Two-electron density-matrix bounds for NaSiH₂ with Si–H1 at 2.2 Å, (3e, 6o)

The model geometry is Cs, with these bond lengths in Å: Na–Si 2.71; each Si–H 1.52. Angles: H1–Si–H2 101°, H1–Si–Na 124°. From there Si–H1 is set to 2.2 Å, the pieces moving rigidly. H is the Coulomb Hamiltonian of 3 electrons in the 6 natural orbitals of a doublet CASSCF/def2-SVP solution, with 12 inner orbitals kept full. This finite model is defined by its integrals in double precision, and its lower bounds say nothing about the continuum.

Orbitals (main atomic weights; outer means beyond the valence shells):
1: σ(Si–H1); H1 1s 58%, Si 3p 38%
2: Si 3p
3: σ*(Si–H1); Si 3p 48%, H1 1s 41%
4: outer
5, 6: outer H1 p

The determinant Φ with occupations |210000⟩ and unpaired spins up lies at −451.6839 hartree. E is H's lowest doublet eigenvalue, in millihartree (mEh) from there, and −E will be called the correlation energy. How closely does each positivity condition bound E, and what does it forbid?

Energy bounds are rounded outwards (lower ones down, upper ones up). The gaps and percentages that follow come from the printed numbers, and are rounded up where marked ≤ and down where marked ≥.

⟨H⟩ is linear in the one- and two-electron density matrices (the moments), so its minimum under conditions that every state obeys is a lower bound, here certified in interval arithmetic. The minimizing moments are called the optimum. With annihilators a, occupations n = a†a and their total N, ⟨B†B⟩ ≥ 0 for any linear combination B of monomials aa (D), a†a† (Q) or a†a (G). For aaa (T1) or a†aa (T2), the three-electron terms cancel in ⟨B†B + BB†⟩ ≥ 0. With S_z = S = 1/2, the sum rules are ⟨X(N↑ − 2)⟩ = ⟨X(N↓ − 1)⟩ = ⟨XS₊⟩ = 0 for X = 1 or a†a. They fix 1 ↑↑, 2 ↑↓ and 0 ↓↓ electron pairs, and 6, 20 and 10 hole pairs. The 948 distinct moments fill blocks of these sizes.
operators | size
D, Q, ΔS_z = 0 | 36
D, Q, ΔS_z = ±1 | 15
G, ΔS_z = 0 | 72
G, ΔS_z = ±1 | 36
T1, ΔS_z = ±1/2 | 90
T1, ΔS_z = ±3/2 | 20
T2, ΔS_z = ±1/2 | 306
T2, ΔS_z = ±3/2 | 90

H couples Φ by V = 131 mEh to a function with occupations |012000⟩ that lies Δ = 551 above it, so those two alone reach about Δ/2 − √(V² + Δ²/4) = −30. Full CI (70 doublet functions) gives a state Ψ with the leading weights |210000⟩ 0.947, |012000⟩ 0.044, |111000⟩ 0.0050, |010200⟩ 0.0016, |010020⟩ 0.00062, |021000⟩ 0.00053 and occupations 1.899, 1.000, 0.095, 0.003, 0.001, 0.001. Ψ proves E ≤ −36.9729 and is numerically exact, so a lower bound's gap to that is its own slack. Among cheaper upper bounds, CISD (50 functions) gives −36.9710, with excitations counted by orbital occupations.

In the ladder, Pauli caps each spin orbital at one electron. An eigenvalue is the least value of a condition's mean square over B with coefficients of norm 1, and the last column has those below −10⁻⁵ of the next two conditions, at each optimum.
conditions | E ≥ | gap | gap over −E | seconds | eigenvalues
D | −140.2 | 103.2271 | 279% | 0.8 | Q −0.50, G −0.78
D+Pauli | −140.2 | 103.2271 | 279% | 0.9 | Q −0.50, G −0.78
DQ | −39.39 | 2.4171 | 6.5% | 1.1 | G −0.0078, T1 −0.0099
DG | −36.9762 | 0.0033 | 0.0089% | 1.4 | –
DQG | −36.9762 | 0.0033 | 0.0089% | 1.5 | T2 −0.00001
DQG+T1 | −36.9762 | 0.0033 | 0.0089% | 2.6 | T2 −0.00001
DQG+T2 | −36.9730 | 0.0001 | ≤ 0.00028% | 11 | –
DQG+T1+T2 | −36.9730 | 0.0001 | ≤ 0.00028% | 12 | –

The D+Pauli optimum violates Q, for example on orbital 2 [Si 3p]. For B = a†₂↑a†₂↓, B†B = (1−n₂↑)(1−n₂↓) = 1 − n₂↑ − n₂↓ + n₂↑n₂↓ has the mean 0.001 in Ψ, but −0.475 in that optimum. In all, Q closes 98% of the D+Pauli gap. Imposing this inequality alone gives E ≥ −109.1, or 31% of the gain from Q.

The DQ optimum violates G, for example on orbitals 1 [σ(Si–H1)], 2 [Si 3p], 3 [σ*(Si–H1)] and 6 [outer H1 p]. Take B₁ = a†₃↑a₁↑, B₂ = a†₁↓a₃↓ and B₃ = a†₂↑a₆↑.
rounded mean of | Ψ | DQ
B₁†B₁ = n₁↑(1−n₃↑) = n₁↑ − n₁↑n₃↑ | 0.9475 | 0.9482
B₂†B₂ = (1−n₁↓)n₃↓ = n₃↓ − n₁↓n₃↓ | 0.0457 | 0.0464
B₃†B₃ = (1−n₂↑)n₆↑ = n₆↑ − n₂↑n₆↑ | 0.0001 | 0.0017
B₁†B₂ = a†₁↑a₃↑a†₁↓a₃↓ = a†₁↑a†₁↓a₃↓a₃↑ | −0.2051 | −0.2040
B₁†B₃ = a†₁↑a₃↑a†₂↑a₆↑ = a†₁↑a†₂↑a₆↑a₃↑ | −0.0079 | −0.0318
B₂†B₃ = a†₃↓a₁↓a†₂↑a₆↑ = −a†₂↑a†₃↓a₆↑a₁↓ | 0.0017 | 0.0012
For B = B₁ + 4B₂ + 5B₃, the last column gives ⟨B†B⟩ = 0.9482 + 16×0.0464 + 25×0.0017 − 8×0.2040 − 10×0.0318 + 40×0.0012 = −0.1689, against 0.0294 in Ψ. In all, G closes 99.9% of the DQ gap. Imposing this 3×3 block alone gives E ≥ −39.23, or 6.6% of the gain from G. All of G on these 4 orbitals gives E ≥ −37.946, or 60% of that gain.

Q adds next to nothing to DG.

T1 adds next to nothing to DQG.

The DQG optimum violates T2, for example on orbitals 1 [σ(Si–H1)], 2 [Si 3p], 3 [σ*(Si–H1)] and 6 [outer H1 p]. Take B₁ = a†₁↓a₆↑a₃↑, B₂ = a†₂↓a₆↑a₂↑ and B₃ = a†₆↓a₆↑a₂↑ (braces are anticommutators).
rounded mean of | Ψ | DQG
{B₁†, B₁} = (1−n₁↓)n₃↑n₆↑ + n₁↓(1−n₃↑)(1−n₆↑) = n₁↓ − n₁↓n₃↑ − n₁↓n₆↑ + n₃↑n₆↑ | 0.946648 | 0.946624
{B₂†, B₂} = n₂↑(1−n₂↓)n₆↑ + (1−n₂↑)n₂↓(1−n₆↑) | 0.003855 | 0.003861
{B₃†, B₃} = n₂↑n₆↑(1−n₆↓) + (1−n₂↑)(1−n₆↑)n₆↓ | 0.000069 | 0.000063
{B₁†, B₂} = −[n₆↑ + (1−n₆↑)]a†₂↓a†₃↑a₂↑a₁↓ = −a†₂↓a†₃↑a₂↑a₁↓ | −0.056195 | −0.056303
{B₁†, B₃} = [n₆↑ + (1−n₆↑)]a†₃↑a†₆↓a₂↑a₁↓ = a†₃↑a†₆↓a₂↑a₁↓ | −0.004050 | −0.004035
{B₂†, B₃} = −[n₂↑n₆↑ − (1−n₂↑)(1−n₆↑)]a†₆↓a₂↓ = (1 − n₂↑ − n₆↑)a†₆↓a₂↓ | 0.000079 | 0.000079
For B = B₁ + 13B₂ + 41B₃, the last column gives ⟨B†B + BB†⟩ = 0.946624 + 169×0.003861 + 1681×0.000063 − 26×0.056303 − 82×0.004035 + 1066×0.000079 = −0.005498, against 0.005176 in Ψ. In all, T2 closes 97% of the DQG gap. Imposing this 3×3 block alone gives E ≥ −36.9753, or 28% of the gain from T2. All of T2 on these 4 orbitals gives E ≥ −36.9749, or 41% of that gain.

T2 closes 97% of the DQG+T1 gap. Its eigenvalue −0.00001 at that optimum belongs to B = 0.41 a†₁↓a₆↑a₁↑ − 0.38 a†₁↓a₃↑a₂↑ − 0.32 a†₆↓a₆↑a₂↑ − 0.32 a†₄↓a₆↑a₃↑ − 0.28 a†₄↓a₆↑a₄↑ + …

The optima's moments, here and above, are uncertified. In this selection, n with no arrow counts both spins.
rounded mean of | Ψ | DQG+T1+T2 | DQG+T1 | DQG | DQ
n₁ | 1.899 | 1.899 | 1.899 | 1.899 | 1.897
n₂ | 1.000 | 1.000 | 1.000 | 1.000 | 0.998
n₃ | 0.095 | 0.095 | 0.095 | 0.095 | 0.097
n₄ | 0.003 | 0.003 | 0.003 | 0.003 | 0.004
n₅ | 0.001 | 0.001 | 0.001 | 0.001 | 0.001
n₆ | 0.001 | 0.001 | 0.001 | 0.001 | 0.002
a†₃↑a†₃↓a₁↓a₁↑ | −0.205 | −0.205 | −0.205 | −0.205 | −0.204
a†₄↑a†₄↓a₁↓a₁↑ | −0.039 | −0.039 | −0.039 | −0.039 | −0.046
a†₅↑a†₅↓a₁↓a₁↑ | −0.024 | −0.024 | −0.024 | −0.024 | −0.027

So −36.9730 ≤ E ≤ −36.9729. CISD provably holds at least 36.9710/36.9762 ≥ 99.9% of the correlation energy by DQG, and 36.9710/36.9730 ≥ 99.9% by DQG+T1+T2.